Bound states of a network with ten attractive vertices and three leads

The wires are AB, AJ, BC, BE, CD, DF, EG, FI, GH, HJ, JK of length 1. Half-infinite leads start at A, B and G. A continuous ψ has the energy ∫ψ′² + Σαψ(vertex)², with α = −3/2 at A, D, F, G, H and I; α = −1 at E and J; α = −1/2 at B and C; α = 0 at K. Count the levels λ = −κ² below the continuum, and bound them.

Bounds on λ and κ are rounded outwards (lower ones down, upper ones up), and for the supersolution κ coth κℓ is rounded down and κ/sinh κℓ up. Percentages and factors come from the printed bounds, and are rounded up.

For given vertex values, named after the vertices, the least energy is approached with ψ linear on the wires and nearly constant on the leads:

A²/2 + 5B²/2 + 3C²/2 + D²/2 + E² + F²/2 + G²/2 + H²/2 − I²/2 + 2J² + K² − 2AB − 2AJ − 2BC − 2BE − 2CD − 2DF − 2EG − 2FI − 2GH − 2HJ − 2JK
= −(1/2)(I + 2F)² + (5/2)(F − 2D/5)² + (1/10)(D − 10C)² − (17/2)(C + 2B/17)² + (K − J)² + (1/2)(A − 2B − 2J)² + (21/34)(B − 34E/21 − 68J/21)² − (13/21)(E + 21G/13 + 68J/13)² + (55/26)(G − 26H/55 + 136J/55)² + (3/110)(H + 54J)² − 83J².

With four negative squares, there are exactly four negative levels.

Cutting every wire at its midpoint lowers all levels, and forcing ψ = 0 at a vertex's neighbours raises the lowest. Either way, each attractive vertex is left at the centre of a star, whose κ solves one equation.

vertex | cut star | pinned star
A, G | κ[1 + 2 tanh(κ/2)] = 3/2, κ ≤ 0.838 | unbound: Σ1/ℓ = 2 ≥ 3/2
B | κ[1 + 3 tanh(κ/2)] = 1/2, κ ≤ 0.335 | unbound: Σ1/ℓ = 3 ≥ 1/2
C | κ[2 tanh(κ/2)] = 1/2, κ ≤ 0.723 | unbound: Σ1/ℓ = 2 ≥ 1/2
D, F, H | κ[2 tanh(κ/2)] = 3/2, κ ≤ 1.307 | unbound: Σ1/ℓ = 2 ≥ 3/2
E | κ[2 tanh(κ/2)] = 1, κ ≤ 1.044 | unbound: Σ1/ℓ = 2 ≥ 1
I | κ[tanh(κ/2)] = 3/2, κ ≤ 1.981 | κ[coth(κ)] = 3/2, κ ≥ 1.28
J | κ[3 tanh(κ/2)] = 1, κ ≤ 0.84 | unbound: Σ1/ℓ = 3 ≥ 1

So −3.93 ≤ λ₁ ≤ −1.63.

For given vertex values, the least energy plus κ²∫ψ² is a quadratic form. Its matrix Q has the diagonal α + κ×(leads) + Σκ coth κℓ and the off-diagonals −κ/sinh κℓ. At κ = 1.63, (κ coth κℓ, κ/sinh κℓ) is (1.760, 0.665) for ℓ = 1. Rounded down and applied to (1, 1, 1, 3, 1, 8, 1, 1, 21, 1, 1), Q gives

A: 3.650×1 − 0.665×(1 + 1) = 2.32
B: 6.410×1 − 0.665×(1 + 1 + 1) = 4.415
C: 3.020×1 − 0.665×(1 + 3) = 0.36
D: 2.020×3 − 0.665×(1 + 8) = 0.075
E: 2.520×1 − 0.665×(1 + 1) = 1.19
F: 2.020×8 − 0.665×(3 + 21) = 0.2
G: 3.650×1 − 0.665×(1 + 1) = 2.32
H: 2.020×1 − 0.665×(1 + 1) = 0.69
I: 0.260×21 − 0.665×8 = 0.14
J: 4.280×1 − 0.665×(1 + 1 + 1) = 2.285
K: 1.760×1 − 0.665×1 = 1.095

Such a positive vector with no negative row (a supersolution) makes Q positive semidefinite, so λ₁ ≥ −2.6569. In general Q has one negative pivot for each level below −κ². Take the pivots from A to K.

At κ = 1.621 they are 3.63, 6.26, 2.93, 1.85, 2.43, 1.77, 3.44, 1.88, 0.00090, 3.90, 1.64, and at 1.62 the negative one is I's −0.00043, so −2.6277 ≤ λ₁ ≤ −2.6244.
At κ = 0.921 they are 1.96, 3.84, 1.84, 0.623, 1.30, −0.197, 1.41, 0.498, 3.40, 0.612, 0.027, and at 0.92 the negative ones are F's −0.20 and K's −0.0054, so −0.8483 ≤ λ₂ ≤ −0.8464.
At κ = 0.696 they are 1.51, 3.10, 1.54, 0.258, 0.883, −2.89, 0.675, −0.450, 0.057, 0.775, 0.055, and at 0.695 the negative ones are F's −2.9, H's −0.46 and K's −0.49, so −0.4845 ≤ λ₃ ≤ −0.4830.
At κ = 0.313 they are 0.878, 1.81, 1.03, −0.375, 0.949, 1.25, −1.69, 1.14, −0.890, 0.938, 0.00015, and at 0.312 the negative ones are D's −0.38, G's −1.7, I's −0.89 and K's −0.0060, so −0.09797 ≤ λ₄ ≤ −0.09734.

Against those upper bounds, κ² of the deepest cut stars overstates the binding energies by at most 50%, a factor of 2.1, a factor of 3.6 and a factor of 18, and the supersolution, with κ set just above the numerical ground state's, overstates the first by at most 1.3%.

With R the inverse of the zero-energy form's matrix, changing one α by −1/Rᵥᵥ makes that form singular, and a level passes through zero.

vertex | α | Rᵥᵥ | the count becomes
A | −3/2 | −194/249 | 3 for α ≥ −21/97 ≈ −0.216
B | −1/2 | 238/249 | 5 for α < −184/119 ≈ −1.55
C | −1/2 | −26/249 | 3 for α ≥ 118/13 ≈ 9.08
D | −3/2 | −110/249 | 3 for α ≥ 42/55 ≈ 0.764
E | −1 | 143/83 | 5 for α < −226/143 ≈ −1.58
F | −3/2 | 82/249 | 5 for α < −186/41 ≈ −4.54
G | −3/2 | −194/249 | 3 for α ≥ −21/97 ≈ −0.216
H | −3/2 | 382/249 | 5 for α < −411/191 ≈ −2.15
I | −3/2 | −170/249 | 3 for α ≥ −3/85 ≈ −0.0353
J | −1 | −1/83 | 3 for α ≥ 82
K | 0 | 82/83 | 5 for α < −83/82 ≈ −1.01